Eight pairs in 12 evenly spaced levels, with a coupling of finite range in energy

A grain has 12 twofold levels at ε₁, …, ε₁₂ = 0, 1, …, 11. With b_i† creating a pair in level i and n_i = b_i†b_i = 0 or 1, H = Σ 2ε_i n_i − Σ G_ij b_i†b_j, where G_ij = 1.6 for |i − j| ≤ 3 and 0 beyond. Bound the lowest energy E of 16 electrons that are all paired (495 states).

Bounds are rounded outwards (lower ones down, upper ones up). Gaps come from the printed numbers.

The best single filling of eight levels gives E ≤ 56 − 12.8 = 43.2. Second-order perturbation theory lowers that by 1.6²/2 + 1.6²/4 + 1.6²/4 + 1.6²/6 + … (6 terms) ≈ 3.840, to 39.360, which the bounds below show to be over E. ⟨H⟩ is linear in the positive matrix P_ij = ⟨b_i†b_j⟩ of trace 8, and a single pair's energies are ≥ −4.77, 0.15, 2.17, 4.23, 6.39, …, so E ≥ 8·(−4.77) = −38.16. Yang's cap of 8·5/12 = 10/3 on P's eigenvalues gives E ≥ (10/3)·(−4.77) + (10/3)·0.15 + (4/3)·2.17 ≥ −12.51.

Projected BCS gives E ≤ 36.003 and diagonalization gives E ≤ 35.799, a gain of 7.401 on the single filling, and gaps are shares of that. Minimizing ⟨H⟩ under more and more conditions that every state obeys (⪰ 0 marks a Gram matrix) gives lower bounds:
(1) P ⪰ 0, ⟨n_i⟩ ≤ 1 and Σ⟨n_i⟩ = 8 (78 moments, 30 ms): E ≥ −19.110, gap 742%. This optimum has |P(1,2)| = 1.00, above √((1 − ⟨n₁⟩)(1 − ⟨n₂⟩)) = √((1 − 1.00)(1 − 1.00)), which (2) forbids.
(2) Holes, ⟨b_i b_j†⟩ ⪰ 0 (78 moments, 30 ms): E ≥ 28.021, gap 105%.
(3) Positive density matrices for all 66 sets of two levels (144 moments, 0.2 s): E ≥ 28.021, no gain to these digits.
(4) ⟨n_i n_j⟩ ⪰ 0 and Σ_j ⟨n_i n_j⟩ = 8⟨n_i⟩ (144 moments, 0.2 s): E ≥ 34.726, gap 14%. This optimum violates (5), with the eigenvalue −0.11 at k = 10.
(5) The 24 matrices ⟨m b_i†b_j + (1 − m) b_j b_i†⟩ ⪰ 0, with m = n_k or 1 − n_k and i, j ≠ k (144 moments, 0.3 s): E ≥ 34.832, gap 13%.
(6) Both halves of (5) separately, with Σ_(k≠i,j) ⟨n_k b_i†b_j⟩ = 7 P_ij for i ≠ j (804 moments, 0.9 s): E ≥ 34.968, gap 11%.
At (5), dropping (2) gives 34.699, (3) gives 29.641 and (4) gives 33.472.

Some of the moments at some of these optima (uncertified), beside the trial states':
optimum | (1) | (2) | (4) | (6) | projected BCS | diagonalization
⟨n₁⟩ | 1.00 | 1.00 | 1.00 | 1.00 | 1.00 | 1.00
⟨n₅⟩ | 1.00 | 0.74 | 0.84 | 0.84 | 0.90 | 0.89
⟨n₆⟩ | 1.00 | 0.50 | 0.72 | 0.74 | 0.81 | 0.80
⟨n₇⟩ | 1.00 | 0.50 | 0.63 | 0.64 | 0.69 | 0.68
⟨n₈⟩ | 0.58 | 0.50 | 0.58 | 0.57 | 0.58 | 0.58
⟨n₉⟩ | 0.27 | 0.50 | 0.52 | 0.49 | 0.48 | 0.49
⟨n₁₀⟩ | 0.11 | 0.50 | 0.40 | 0.39 | 0.34 | 0.35
⟨n₁₁⟩ | 0.04 | 0.50 | 0.28 | 0.26 | 0.19 | 0.20
⟨n₁₂⟩ | 0.01 | 0.44 | 0.16 | 0.17 | 0.08 | 0.09
P(8,1) | 0.76 | 0.05 | 0.03 | 0.03 | 0.02 | 0.02
P(8,7) | 0.76 | 0.50 | 0.33 | 0.31 | 0.27 | 0.27
P(8,9) | 0.39 | 0.50 | 0.22 | 0.25 | 0.30 | 0.28
P(8,10) | 0.25 | 0.50 | 0.33 | 0.28 | 0.29 | 0.28
P(8,12) | 0.08 | 0.47 | 0.10 | 0.15 | 0.16 | 0.15
P's top eigenvalue | 8.00 | 3.96 | 2.20 | 2.25 | 2.11 | 2.10

In all, E is 34.968 to 35.799, with the lower bound from step (6), whose own certificate isn't printed. Other sectors are bounded by separate runs of step (6) and of the trial states. A single electron added to level 9 blocks it and brings ε = 8, for an energy of 48.072 to 48.312, while 8 pairs have 34.968 to 35.799 and 9 have 50.532 to 50.978. The first minus the mean of the other two, an odd–even difference, is 4.683 to 5.562, so an unpaired electron in this level costs energy.